Free energy of the five-state Potts antiferromagnet on the body-centred cubic lattice

The infinite body-centred cubic lattice has a site at each integer (x,y,z). Bonds join sites that differ by (1,0,0), (0,1,0), (0,0,1) or (1,1,1). Each site has one of the colours a, b, c, d, e, and δᵢⱼ is 1 for equal colours and 0 otherwise. The Boltzmann weight has a factor (3/5)^δᵢⱼ for each bond. Z sums these weights on a box of N sites with free boundaries. Bound p = lim (ln Z)/N, which is −βf per site.

Bounds are rounded outwards (lower ones down, upper ones up). Gaps and percentages come from the printed numbers, unless stated otherwise.

The best product state found is uniform. By Gibbs–Bogoliubov, p is at least any state's entropy plus its mean log weight, here ln 5 + (4/5) ln(3/5), so p ≥ 1.2007.

Order the sites by z, then y, then x, and write the weight as a product of one factor W per site, which depends on that site and on a few earlier ones, its shield. Summing over the last site turns its W into a number R(shield), and so on backwards, so each site multiplies Z by between min R and max R. Moving a positive factor from some sites in one W to their translates in another leaves p unchanged, and can make R more even. Site 0 is the origin, and its shield is the first k of 1, 2, … = (−1,0,0), (0,−1,0), (0,0,−1), (−1,−1,−1), (1,−1,0), (0,1,−1), (1,0,−1), (−1,−1,0), (−1,0,−1). Shield states are listed up to permuting the colours.

With nothing moved, only the sites that interact with site 0 matter.
W = (3/5)^(δ₀₁ + δ₀₂ + δ₀₃ + δ₀₄), so R(aaaa) = 81/625 + 4 = 2581/625, R(aaab) = R(aaba) = R(abaa) = R(abbb) = 27/125 + 3/5 + 3 = 477/125, R(aabb) = R(abab) = R(abba) = 2×9/25 + 3 = 93/25, R(abcd) = 4×3/5 + 1 = 17/5, and otherwise R = 89/25.
Hence 17/5 ≤ e^p ≤ 2581/625, and 1.223 ≤ p ≤ 1.419.

At k = 5, move factors from 1,2 to 0,5.
W = (3/5)^(δ₀₁ + δ₀₂ + δ₀₃ + δ₀₄) · (13/12)^(δ₀₅ − δ₁₂). The 52 sums run from R(aabca) = 0.360 + 2×0.554 + 2×0.923 = 3.314 to R(abaac) = 0.216 + 0.600 + 1.083 + 2 = 3.899.
Hence, rounding outwards, 3.313 ≤ e^p ≤ 3.900, and 1.197 ≤ p ≤ 1.361.

Next, arbitrary moved factors are optimized for each side separately, the lower one by a local search. The upper bound is then the Markov entropy decomposition, which replaces the entropy per site by that of a site given its shield. Gaps are relative to Δ = p − 1.2008, the gain over uniformly random states, which is 0.0842 at the midpoint of the best bounds.
k | shield states | p ≥ | p ≤ | gap/Δ | time
4 | 15 | 1.223 | 1.419 | 233% | 0.06 s
5 | 52 | 1.231 | 1.360 | 153% | 0.08 s
6 | 202 | 1.238 | 1.359 | 144% | 0.1 s
7 | 855 | 1.244 | 1.321 | 91% | 0.3 s
8 | 3,845 | 1.250 | 1.316 | 78% | 1 s
9 | 18,002 | 1.256 | 1.314 | 69% | 17 s

Adding (1,0,−1) at k = 7 divides the gap by 1.6, while adding (0,1,−1) at k = 6 removes 6.2% of it. The Bethe approximation, 1.2759, is not excluded by the bounds. At k = 6, the upper bound is 1.419 with nothing moved, no better with one-site factors and 1.359 with pairs, as with all factors. Leaving one site that doesn't interact with site 0 out of the k = 6 shield raises the unrounded upper bound by these shares of Δ: (1,−1,0) 1.7%, (0,1,−1) 1.7%.

The local distribution that attains the k = 9 upper bound has, uncertified, ⟨δᵢⱼ⟩ = 0.096, against 0.200 in the product state. With the weight (3/5)^(δᵢⱼ) changed to w^(δᵢⱼ), w = 2/5 gives p ≤ 1.202 and w = 9/10 gives p ≤ 1.531. As p is convex in ln w, with slope 4⟨δᵢⱼ⟩, chords to p ≥ 1.256 prove 0.03 ≤ ⟨δᵢⱼ⟩ ≤ 0.17, averaged over bonds.